Exactly solvable pieces for the mixed-spin (1/2, 1) Heisenberg model on the two-sublattice hyperhoneycomb lattice, J = (1, 1)

Spins 1/2 (A sites) and 1 (B sites) sit on the infinite hyperhoneycomb lattice (the three-coordinated net (10,3)-b). Its 3D cell has four sites (A1, A2, B1, B2), and B1(0,1,0) is B1 shifted by (0,1,0) cells. Each cell's six bonds form two symmetry classes:
class 1, J₁ = 1: A1–B2, A2–B1 (making dimers)
class 2, J₂ = 1: A1–B1, A1–B1(0,1,0), A2–B2(0,0,−1), A2–B2(1,0,−1) (making chains)
H = Σ J Sᵢ·Sⱼ counts each bond once, with ħ = 1. Bound the ground-state energy per site, e.

Decimal bounds are rounded outwards (lower ones down, upper ones up). Gaps and percentages come from the printed numbers.

Let cₖ be the mean of ⟨S·S⟩ over class k. The classes have 1/2 and 1 bonds per site, so e = (1/2)c₁ + c₂. An operator inequality on a small piece, averaged over its symmetry copies, constrains c₁ and c₂ in any state. Minimizing e under such constraints gives a lower bound. A piece's sites are numbered as listed, and a sum of spins shares its letter with its quantum number.

Single bonds allow −1 ≤ c₁, c₂ ≤ 1/2 for spins 1/2 and 1, so e ≥ −3/2, with the optimum c = (−1, −1).

Stars.
(a) On the three-arm star {A1, B1, B2, B1(0,1,0)}, K = S₂+S₃+S₄ and T = S₁+K give S₁·K = (1/2)T(T+1) − (1/2)K(K+1) − 3/8, with minimum −2 at (K, T) = (3, 5/2) (next −3/2 at (2, 3/2), then −1 at (1, 1/2)). Its bonds 1–3 (class 1) and 1–2, 1–4 (class 2) give c₁ + 2c₂ ≥ −2, which the last optimum's −3 violates.
By (a), e = (1/2)(c₁ + 2c₂) ≥ −1, now at c = (−1, −1/2).

Trial states give upper bounds.
Put B1 and B2 down and A1 and A2 up in every cell. Then 2 of 2 and 4 of 4 bonds are antiparallel, so c = (−1/2, −1/2) and e ≤ −3/4 = −0.75.
On each antiparallel bond, with i up and j down, now apply exp(−2iθ SˣᵢSʸⱼ), and write s = sin θ, u = cos θ. These gates commute, and a partner of spin S shortens a site's mean spin by u^(2S). Summing 2S over a site's partners gives m = 6 (A1, A2) and 3 (B1, B2). With g = uᵐ⁻¹, a gated bond's ⟨S·S⟩ is multiplied by gᵢgⱼ + s(gᵢ + gⱼ):
  c₁ = −(1/2)u⁷ − (1/2)su² − (1/2)su⁵
  c₂ = −(1/2)u⁷ − (1/2)su² − (1/2)su⁵
At s = 0.24, c ≈ (−0.622797, −0.622797) and e ≤ −0.9341.

Each row keeps the pieces above it, except in the last column. Gaps run from the exact fractions above to the −0.9341 of the gated state, relative to its magnitude.
pieces added | inequalities kept for these pieces (the strongest for each left side) | e ≥ | gap | e ≥ from these and single bonds
single bonds | 4 | −1.5000 | 61% | −1.5000
stars | 3 | −1.0000 | 7.1% | −1.0000
Of the inequalities kept in all rows together, two aren't printed above, as no bound in the table needs them.

So −1.0000 ≤ e ≤ −0.9341. With e ≤ −0.9341, the inequalities above force c₁ ≤ 0.132; c₂ ≤ −0.434.

Varying J₂ alone also uses:
  2c₂ ≥ −3/2, from equal weights on the two-arm star {A1, B1, B1(0,1,0)}
The bound is then a broken line:
J₂ | optimal c | e ≥
0 to 1 | (−1, −1/2) | −1/2 − (1/2)J₂
1 to 2 | (−1/2, −3/4) | −1/4 − (3/4)J₂